Free energy of a spin-1/2 Heisenberg cluster on a wheel of 10 spokes

Quantum spins a, b, c, d, e, f, g, h, i, j, k of size 1/2 have H = ΣJ S·S′ = a·b + a·c + a·d + a·e + a·f + a·g + a·h + a·i + a·j + a·k + 3 (b·c + b·k + c·d + d·e + e·f + f·g + g·h + h·i + i·j + j·k). With ħ and Boltzmann's constant 1, bound F = −T ln Z at T = 3.

Bounds are rounded outwards (lower ones down, upper ones up), and the gaps between them come from the printed numbers.

There are 2¹¹ = 2048 states. With X = S(S + 1) = 3/4, the means mₙ of Hⁿ over them are m₁ = 0, m₂ = ΣJ²XX′/3 = (10×(3/4)² + 10×9×(3/4)²)/3 = 75/4 and, with ten triangles, m₃ = (2/3)ΣΠ(JX) − ΣJ³XX′/6 = (2/3)(10×81/64) − (315/2)/6 = −285/16. Exact integer traces give the next ones as 15195/16, −171375/64, 2370705/32, −24316215/64.

Adding angular momenta, a·(b + c + d + e + f + g + h + i + j + k) ≥ −3, 3 c·(b + d) ≥ −3, 3 k·(b + j) ≥ −3, 3 e·(d + f) ≥ −3, 3 g·(f + h) ≥ −3 and 3 i·(h + j) ≥ −3, so H ≥ −18. Parallel spins give the ceiling 10.

Z/2048 is the mean over the spectrum of φ(x) = exp(−(1/3)x), whose derivatives alternate in sign. A Gauss, Radau or Lobatto rule replaces the spectrum by a few weighted nodes with the same first K moments. It fixes none, one or both of those two ends as nodes, and the others are the roots of an orthogonal polynomial. By Hermite's remainder it overestimates Z if it has a node at −18, and otherwise underestimates it.
K = 2: Radau gives (25/457) φ(−18) + (432/457) φ(25/24) ≈ 22.069 + 0.668, so F ≥ −32.246.
   Radau gives (16/19) φ(−15/8) + (3/19) φ(10) ≈ 1.573 + 0.006, so F ≤ −24.244.
K = 3: Lobatto gives (121/5516) φ(−18) + 0.8675 φ(−141/172) + 0.1106 φ(10) ≈ 8.850 + 1.140 + 0.004, so F ≥ −29.780.
   Gauss, from the roots of 20x² + 19x − 375, gives 0.4455 φ(−4.831) + 0.5545 φ(3.881) ≈ 2.2295 + 0.1521, so F ≤ −25.477.
K = 4: Radau, from the roots of 30736x² − 30316x − 514305, gives 0.0062058 φ(−18) + 0.5428 φ(−3.627) + 0.4510 φ(4.613) ≈ 2.5036 + 1.8185 + 0.0969, so F ≥ −27.332.
   Radau, from the roots of 1936x² + 8452x − 23901, gives 0.2835830 φ(−6.319323) + 0.6676 φ(1.954) + 0.04877 φ(10) ≈ 2.3308 + 0.3481 + 0.0017, so F ≤ −25.831.
K = 5: Lobatto, from the roots of 601636x² + 1472872x − 8373291, gives 0.0027167 φ(−18) + 0.37150 φ(−5.1504) + 0.5886 φ(2.702) + 0.03717 φ(10) ≈ 1.0960 + 2.0680 + 0.2391 + 0.0013, so F ≥ −26.550.
   Gauss, from the roots of x³ + 2.4803x² − 48.294x − 28.693, gives 0.14346 φ(−8.0419) + 0.61095 φ(−0.58086) + 0.24559 φ(6.1425) ≈ 2.094 + 0.741 + 0.032, so F ≤ −26.033.
K = 6: Radau, from the roots of x³ − 0.13491x² − 45.714x + 15.067, gives 0.001047 φ(−18) + 0.21087 φ(−6.8547) + 0.59784 φ(0.33006) + 0.1902 φ(6.660) ≈ 0.4224 + 2.0717 + 0.5356 + 0.0207, so F ≥ −26.220.
   Radau, from the roots of x³ + 7.16415x² − 27.8454x − 86.5177, gives 0.083268 φ(−9.1717) + 0.50238 φ(−2.2274) + 0.3922 φ(4.235) + 0.02220 φ(10) ≈ 1.7710 + 1.0556 + 0.0956 + 0.0008, so F ≤ −26.091.

Twenty traces took 4 s. Gaps are relative to −T ln 2048 − F, which is 3.25 at the last row's midpoint, and K = 11 is skipped.
K | F ≥ | F ≤ | gap
6 | −26.220 | −26.091 | 4.0%
7 | −26.145 | −26.112 | 1.0%
8 | −26.1246 | −26.1177 | 0.21%
9 | −26.1204 | −26.1189 | 0.046%
10 | −26.11953 | −26.11927 | 0.0080%
12 | −26.1193348 | −26.1193282 | 0.00020%
13 | −26.11933027 | −26.11932944 | 2.6×10⁻⁵%
For the lower bound at K = 6, the bond-by-bond floor −30 gives −26.745, and the floor −13.55 from a certified diagonalization gives −26.155.

The susceptibility has χT = tr M²e^(−H/T)/Z, with M = ΣSᶻ. The same rules bound that trace, on the spectrum weighted by M², and it is divided by the opposite bound on Z. The mean of M² over all states is ΣX/3 = 11/4, that of M²H is (2/9)ΣJXX′ = 5, and higher powers of H give 115/2, 14585/64, 186365/64, 3657905/256. With K = 12:
T | F ≥ | F ≤ | χT ≥ | χT ≤
12 | −92.295 | −92.294 | 2.354 | 2.355
6 | −47.369 | −47.368 | 2.002 | 2.003
3 | −26.120 | −26.119 | 1.434 | 1.435
3/2 | −17.400 | −17.393 | 0.779 | 0.788
3/4 | −15.37 | −14.62 | 0.13 | 1.68